Pairing of 21 active electrons in Hückel levels of a truncated icosahedron: quasi-spin bounds

Above a frozen core, the model keeps seven levels (g_u, g_g+h_g, h_u, t_1u, t_1g, h_g, t_2u) at ε = 0, 0.56, 0.94, 1.7, 1.94, 2.86, 3 (in model units), with room for 4, 9, 5, 3, 3, 5, 3 time-reversed pairs. Of the 21 electrons, one in g_u stays unpaired (seniority 1), and its fixed energy 0 is left out. With p_j pairs in level j, and S₊ = Σ S_j₊ creating a pair in any state,
H = 1.12 p₂ + 1.88 p₃ + 3.4 p₄ + 3.88 p₅ + 5.72 p₆ + 6 p₇ − G S₊S₋, G = 0.15.
Bound the lowest energy E in this sector.

Bounds are rounded outwards (lower ones down, upper ones up), and the terms that go into them to the safe side. Gaps come from the printed numbers, unless stated otherwise.

Blocking leaves Ω = 3, 9, 5, 3, 3, 5, 3 places for 10 pairs. The levels are quasi-spins 3/2, 9/2, 5/2, 3/2, 3/2, 5/2, 3/2, with S_j₊S_j₋ = p_j(Ω_j − p_j + 1). The Fermi sea p = (3, 7, 0, 0, 0, 0, 0) gives E ≤ 7.84 − 0.15·(3·1 + 7·3) = 4.24. The total quasi-spin is ≤ 31/2, so its Casimir gives S₊S₋ ≤ 10·22 = 220 and E ≥ 7.84 − 0.15·220 = −25.16. The state φ that attains 220 fills each level to 10/31, and has energy (10/31)·87.92 − 33 ≤ −4.63.

Pair vibrations (RPA). Close the lowest two levels, with twelve pairs and energy 10.08. Let b = S_j₋/√Ω_j above and S_j₊/√Ω_j below. Then b†b is at most the number of excitations and [b, b†] ≤ 1, so Bogoliubov's sum of squares for true bosons, if stable, still bounds H from below. Give the bosons the coupling 0.023, and bound the other 0.127 of G by the Casimir. The modes solve
3/z + 9/(z − 1.12) + 5/(1.88 − z) + 3/(3.4 − z) + 3/(3.88 − z) + 5/(5.72 − z) + 3/(6 − z) = 1/0.023.
At z = 1.503 the left side is at most 1.997 + 23.499 + 13.263 + 1.582 + 1.263 + 1.186 + 0.668 < 1/0.023, so this chemical potential is stable, and the roots below that are ≤ 0.065 and 1.503. Their shifts from the closed levels give the zero-point energy, and the two missing pairs count at the chemical potential, so E ≥ 10.08 − 2·1.503 − (0.065 − 0) − (1.503 − 1.12) − 0.127·220 ≥ −21.32.

Cauchy–Schwarz. With weights w = 0.13, 0.29, 0.18, 0.11, 0.1, 0.12, 0.07 of sum 1, S₊S₋ ≤ Σ S_j₊S_j₋/w_j, so H ≥ Σ f_j(p_j) with convex f_j:
f₁ = −(0.15/0.13) p(4 − p), increments −3.46, −1.15, 1.15
f₂ = 1.12 p − (0.15/0.29) p(10 − p), increments −3.54, −2.50, −1.47, −0.43, …, 4.74
f₃ = 1.88 p − (0.15/0.18) p(6 − p), increments −2.29, −0.62, 1.05, 2.71, 4.38
f₄ = 3.4 p − (0.15/0.11) p(4 − p), increments −0.69, 2.04, 4.76
f₅ = 3.88 p − (0.15/0.1) p(4 − p), increments −0.62, 2.38, 5.38
f₆ = 5.72 p − (0.15/0.12) p(6 − p), increments −0.53, 1.97, 4.47, 6.97, 9.47
f₇ = 6 p − (0.15/0.07) p(4 − p), increments −0.43, 3.86, 8.14
The 10 smallest increments end at −0.53 (next: −0.43) and give p = (2, 3, 2, 1, 1, 1, 0), so E ≥ −4.616 − 7.503 − 2.907 − 0.691 − 0.62 − 0.53 + 0 ≥ −16.87.

Two-level pieces. Write H as a sum of six pieces, each with one step of the spectrum and a share of G, so that E is at least the sum of their minima. With q pairs above level k, a piece is tridiagonal in q, for two quasi-spins that Perron–Frobenius makes maximal.
k | piece | quasi-spins | q | lowest ≥
1 | 1.12 q − 0.0195 S₊S₋ | 3/2, 14 | 7 to 10 | 4.564
2 | 0.76 q − 0.0285 S₊S₋ | 6, 19/2 | 0 to 10 | −2.753
3 | 1.52 q − 0.051 S₊S₋ | 17/2, 7 | 0 to 10 | −6.699
4 | 0.48 q − 0.0135 S₊S₋ | 10, 11/2 | 0 to 10 | −1.990
5 | 1.84 q − 0.036 S₊S₋ | 23/2, 4 | 0 to 8 | −5.814
6 | 0.28 q − 0.0015 S₊S₋ | 14, 3/2 | 0 to 3 | −0.290
Piece 1 has diagonal (4.7785, 5.606, 6.5115, 7.495) and off-diagonal −0.0195·(√504, √720, √570). Shifted by −4.564, its pivots are 0.215, 0.149, 0.104, 0.86 > 0.
Piece 6 has diagonal (−0.285, 0.0055, 0.302, 0.6045) and off-diagonal −0.0015·(√570, √720, √504). Shifted by 0.290, its pivots are 0.00500, 0.0390, 0.550, 0.89 > 0.
Summing all six, E ≥ −12.99.

Barta. No off-diagonal element of H is positive, so E is at least the least local energy Hψ/ψ of any ψ > 0. With the amplitude Π x_j^p_j on each placement of the 10 pairs, Hψ/ψ = Σ 2ε_j p_j − G[10 + (Σ p_j/x_j)(Σ (Ω_j − p_j) x_j)]. For x = 1, 0.743, 0.601, 0.45, 0.42, 0.323, 0.315, the five lowest of the 4,067 fillings p and the highest are
(0, 0, 0, 2, 0, 5, 3): 53.4 − 0.15·(10 + 29.449·14.402) ≥ −11.72
(0, 0, 0, 1, 1, 5, 3): 53.88 − 0.15·(10 + 29.607·14.432) ≥ −11.72
(0, 0, 0, 0, 2, 5, 3): 54.36 − 0.15·(10 + 29.766·14.462) ≥ −11.72
(0, 0, 0, 3, 0, 5, 2): 50.8 − 0.15·(10 + 28.496·14.267) ≥ −11.69
(0, 0, 0, 3, 2, 5, 0): 46.56 − 0.15·(10 + 26.909·14.057) ≥ −11.68
(3, 1, 0, 0, 0, 3, 3): 36.28 − 0.15·(10 + 23.158·12.205) ≥ −7.62
So E ≥ −11.72.

The projected BCS state (S₁₊ + 0.76 S₂₊ + 0.63 S₃₊ + 0.44 S₄₊ + 0.4 S₅₊ + 0.29 S₆₊ + 0.28 S₇₊)¹⁰|blocked⟩/10! has a squared norm of about 1298, the t¹⁰ coefficient of (1 + t)³ (1 + 0.5776 t)⁹ (1 + 0.3969 t)⁵ (1 + 0.1936 t)³ (1 + 0.16 t)³ (1 + 0.0841 t)⁵ (1 + 0.0784 t)³. It has ⟨p⟩ ≈ 1.83, 4.22, 1.87, 0.664, 0.568, 0.540, 0.304 and, from unrounded values, Σ 2ε_j⟨p_j⟩ ≤ 17.61755 and ⟨S₊S₋⟩ ≥ 186.57309, so E ≤ 17.61755 − 0.15·186.57309 ≤ −10.3684. Barta's least and greatest local energies Hψ/ψ for a converged ψ > 0 (4,067 components, 0.2 s) give −10.3734 ≤ E ≤ −10.3733, with ⟨p⟩ ≈ 1.83, 4.21, 1.86, 0.673, 0.575, 0.550, 0.306. That upper bound is a gain of 14.6133 on the sea, of which this projected state misses 0.034%.

The column G = 0.15 gives the gap from each lower bound above to −10.3733, as a share of that gain. The other two use their own gains, and retuned, unrounded bounds.
method | G = 0.0375 | G = 0.15 | G = 0.6 | time
Casimir | 865% | 101% | 19% | <1 ms
bosons | 360% | 75% | 15% | 0.2 s
Cauchy–Schwarz | 142% | 44% | 34% | 0.2 s
two-level pieces | 177% | 18% | 0.90% | 0.3 s
Barta | 93% | 9.2% | 0.53% | 70 ms